Adding strictly correlated electrons to 7 sites of a triangular lattice

A finite lattice model has any number of electrons, at most one per site. Along two unit vectors at 60°, the sites are A (2,0), B (1,1), C (2,1), D (0,2), E (1,2), F (2,2), G (0,3):

    A
   B C
  D E F
   G

The Coulomb pair energy 60/r is rounded to w = 60, 35, 30, 23 at squared distances r² = 1, 3, 4, 7. For 0 ≤ x ≤ 0.9 the mean occupations are ρ = A 0.35, B 0.65, C x, D 0.5, E 0.8, F x, G 0.1 + x. A plan is a mixture of configurations (lists of occupied sites) with these means, and V(x) is the least mean repulsion of any plan.

The pair energies are
   B  C  D  E  F  G
A 60 60 30 35 30 23
B    60 60 60 35 35
C       35 60 60 30
D          60 30 60
E             60 60
F                35

Lower bounds. For a potential u on the sites, let c be the least of repulsion minus summed u over the 128 configurations. Averaging over a plan gives V(x) ≥ c + Σ u_i ρ_i(x), a line of slope u_C + u_F + u_G. Each u below is optimal at the stated x, and a configuration that attains c is in brackets.
1. At x = 0, u = (65, 120, 90, 120, 120, 65, 95) has c = 125 − 305 = −180 (ADE) and Σuρ = 266.25 + 250x, so V ≥ 86.25 + 250x.
2. At x = 0.9, u = (178, 225, 245, 220, 275, 215, 208) has c = 668 − 1341 = −673 (ACDEFG) and Σuρ = 559.35 + 668x, so V ≥ −113.65 + 668x.
3. Lines 1 and 2 cross at x ≈ 0.48, where u = (115, 175, 150, 155, 180, 125, 130) has c = 245 − 575 = −330 (ADEF) and Σuρ = 388.5 + 405x, so V ≥ 58.5 + 405x.
4. Lines 1 and 3 cross at x ≈ 0.18, where u = (90, 145, 120, 120, 150, 95, 95) has c = 125 − 360 = −235 (ADE) and Σuρ = 315.25 + 310x, so V ≥ 80.25 + 310x.
5. Lines 2 and 3 cross at x ≈ 0.65, where u = (148, 195, 208, 185, 238, 188, 178) has c = 433 − 947 = −514 (ABEFG) and Σuρ = 479.25 + 574x, so V ≥ −34.75 + 574x.
6. Lines 3 and 4 cross at x ≈ 0.23, where u = (115, 170, 145, 145, 175, 120, 120) has c = 245 − 555 = −310 (ADEF) and Σuρ = 375.25 + 385x, so V ≥ 65.25 + 385x.
7. Lines 3 and 5 cross at x ≈ 0.55, where u = (143, 190, 185, 185, 215, 165, 178) has c = 398 − 861 = −463 (ABDFG) and Σuρ = 455.85 + 528x, so V ≥ −7.15 + 528x.
8. Lines 2 and 5 cross at x ≈ 0.84, where u = (155, 202, 220, 195, 250, 190, 183) has c = 460 − 1010 = −550 (ACDEF) and Σuρ = 501.35 + 593x, so V ≥ −48.65 + 593x.
9. Lines 3 and 6 cross at x ≈ 0.34, where u = (118, 175, 150, 150, 180, 122, 125) has c = 273 − 598 = −325 (ABEG) and Σuρ = 386.55 + 397x, so V ≥ 61.55 + 397x.
10. Lines 3 and 7 cross at x ≈ 0.53, where u = (130, 190, 185, 185, 210, 160, 160) has c = 245 − 685 = −440 (ADEF) and Σuρ = 445.5 + 505x, so V ≥ 5.5 + 505x.
11. Lines 5 and 8 cross at x ≈ 0.73, where u = (155, 202, 217, 192, 247, 190, 180) has c = 433 − 974 = −541 (ABEFG) and Σuρ = 497.15 + 587x, so V ≥ −43.85 + 587x.
12. Lines 6 and 9 cross at x ≈ 0.31, where u = (118, 173, 148, 148, 178, 120, 123) has c = 273 − 592 = −319 (ABEG) and Σuρ = 382.45 + 391x, so V ≥ 63.45 + 391x.
13. Lines 3 and 9 cross at x ≈ 0.38, where u = (115, 175, 150, 150, 180, 125, 125) has c = 245 − 570 = −325 (ADEF) and Σuρ = 385.5 + 400x, so V ≥ 60.5 + 400x.
14. Lines 3 and 10 cross at x = 0.53, where u = (115, 175, 155, 155, 180, 130, 130) has c = 245 − 580 = −335 (ADEF) and Σuρ = 388.5 + 415x, so V ≥ 53.5 + 415x.

Upper bounds. At both ends, and wherever the highest line changes, a plan attains it:
x = 0: 0.45 BE + 0.35 ADE + 0.1 BD + 0.05 BDG + 0.05 BG costs 0.45·60 + 0.35·125 + 0.1·60 + 0.05·155 + 0.05·35 = 86.25.
Lines 1 and 4, x = 6/60 = 0.1: 0.35 ADE + 0.3 BE + 0.1 BCG + 0.1 BDF + 0.1 BEG + 0.05 BDE costs 0.35·125 + 0.3·60 + 0.1·125 + 0.1·125 + 0.1·155 + 0.05·180 = 111.25.
Lines 4 and 6, x = 15/75 = 0.2: 0.35 ADE + 0.25 BEG + 0.15 BCE + 0.15 BDF + 0.05 BCG + 0.05 BEF costs 0.35·125 + 0.25·155 + 0.15·180 + 0.15·125 + 0.05·125 + 0.05·155 = 142.25.
Lines 6 and 12, x = 1.8/6 = 0.3: 0.3 ADEF + 0.2 BCG + 0.2 BEG + 0.15 BDE + 0.1 BCE + 0.05 ADE costs 0.3·245 + 0.2·125 + 0.2·155 + 0.15·180 + 0.1·180 + 0.05·125 = 180.75.
Lines 12 and 9, x = 1.9/6 = 19/60: 19/60 ADEF + 0.2 BCG + 11/60 BEG + 0.15 BDE + 1/12 BCE + 1/30 ABEG + 1/30 CDE costs (19/60)·245 + 0.2·125 + (11/60)·155 + 0.15·180 + (1/12)·180 + (1/30)·273 + (1/30)·155 = 2809/15.
Lines 9 and 13, x = 1.05/3 = 0.35: 0.35 ADEF + 0.2 BCG + 0.15 BDE + 0.15 BEG + 0.1 BCEG + 0.05 BCE costs 0.35·245 + 0.2·125 + 0.15·180 + 0.15·155 + 0.1·305 + 0.05·180 = 200.5.
Lines 13 and 3, x = 2/5 = 0.4: 0.35 ADEF + 0.25 BCEG + 0.15 BCG + 0.1 BDE + 0.1 BEG + 0.05 BDF costs 0.35·245 + 0.25·305 + 0.15·125 + 0.1·180 + 0.1·155 + 0.05·125 = 220.5.
Lines 3 and 14, x = 5/10 = 0.5: 0.45 BCEG + 0.35 ADEF + 0.1 BDFG + 0.05 BCG + 0.05 BDF costs 0.45·305 + 0.35·245 + 0.1·255 + 0.05·125 + 0.05·125 = 261.
Lines 14 and 10, x = 48/90 = 8/15: 0.45 BCEG + 0.35 ADEF + 7/60 BDFG + 0.05 BCFG + 1/60 BCDF + 1/60 BCDG costs 0.45·305 + 0.35·245 + (7/60)·255 + 0.05·255 + (1/60)·280 + (1/60)·280 = 1649/6.
Lines 10 and 7, x = 12.65/23 = 0.55: 0.45 BCEG + 0.35 ADEF + 0.1 BDFG + 0.05 BCDFG + 0.05 BCFG costs 0.45·305 + 0.35·245 + 0.1·255 + 0.05·440 + 0.05·255 = 283.25.
Lines 7 and 5, x = 27.6/46 = 0.6: 0.4 BCEG + 0.3 ADEF + 0.15 BCDFG + 0.1 BEFG + 0.05 ACDFG costs 0.4·305 + 0.3·245 + 0.15·440 + 0.1·285 + 0.05·393 = 309.65.
Lines 5 and 11, x = 9.1/13 = 0.7: 0.3 BCEG + 0.2 ABEFG + 0.2 CDEF + 0.15 BCDFG + 0.1 ADEFG + 0.05 ACDFG costs 0.3·305 + 0.2·433 + 0.2·305 + 0.15·440 + 0.1·423 + 0.05·393 = 367.05.
Lines 11 and 8, x = 4.8/6 = 0.8: 0.3 BCEFG + 0.2 ADEFG + 0.2 BCEG + 0.15 BCDFG + 0.1 ACDEF + 0.05 ACDFG costs 0.3·495 + 0.2·423 + 0.2·305 + 0.15·440 + 0.1·460 + 0.05·393 = 425.75.
Lines 8 and 2, x = 65/75 = 13/15: 0.5 BCEFG + 0.15 BCDFG + 2/15 ACDEG + 2/15 ADEFG + 0.05 ACDFG + 1/30 ACDEF costs 0.5·495 + 0.15·440 + (2/15)·453 + (2/15)·423 + 0.05·393 + (1/30)·460 = 27917/60.
x = 0.9: 0.5 BCEFG + 0.15 BCDFG + 0.1 ACDEFG + 0.1 ACDEG + 0.1 ADEFG + 0.05 ACDFG costs 0.5·495 + 0.15·440 + 0.1·668 + 0.1·453 + 0.1·423 + 0.05·393 = 487.55.
Mixing neighbouring plans attains it in between, so V is exact throughout. Its greatest sag below its end-to-end chord is 49.22, and relative to that the largest gap was 94% with 2 lines, 35% with 3 or 4, 4.5% with 5 or 6, 4.2% with 7, 0.83% with 8 to 10 and 0.61% with 11 to 13.

At a kink two potentials are optimal, so their difference stops a combination of counts n from fluctuating:
x | slope | in every optimal plan
0.1 | 250 → 310 | 6n(CEF) + 5n(AB) = 11
0.2 | 310 → 385 | n(ABCDEFG) = 3
0.3 | 385 → 391 | n(ABCDEG) = 3
19/60 | 391 → 397 | n(BCDEFG) = 3
0.35 | 397 → 400 | n(F) − n(A) = 0
0.4 | 400 → 405 | n(DG) = 1
0.5 | 405 → 415 | n(CF) = 1
8/15 | 415 → 505 | 2n(CDEFG) + n(AB) = 7
0.55 | 505 → 528 | 18n(G) + 13n(A) + 5n(EF) = 23, and also n(AG) = 1
0.6 | 528 → 574 | 23n(CEF) + 5n(AB) = 51
0.7 | 574 → 587 | 9n(CE) + 7n(ABD) + 2n(FG) = 27, and also n(CEFG) = 3
0.8 | 587 → 593 | n(CDEG) = 3
13/15 | 593 → 668 | 25n(CDEFG) + 23n(AB) = 123
For any bias b between 415 and 505, V(x) − bx is least at x = 8/15. Of the slope's overall rise of 418, the kinks where the total number is sharp carry 75 at x = 0.2 (three electrons), 90 at x = 8/15 (four electrons) and 75 at x = 13/15 (five electrons).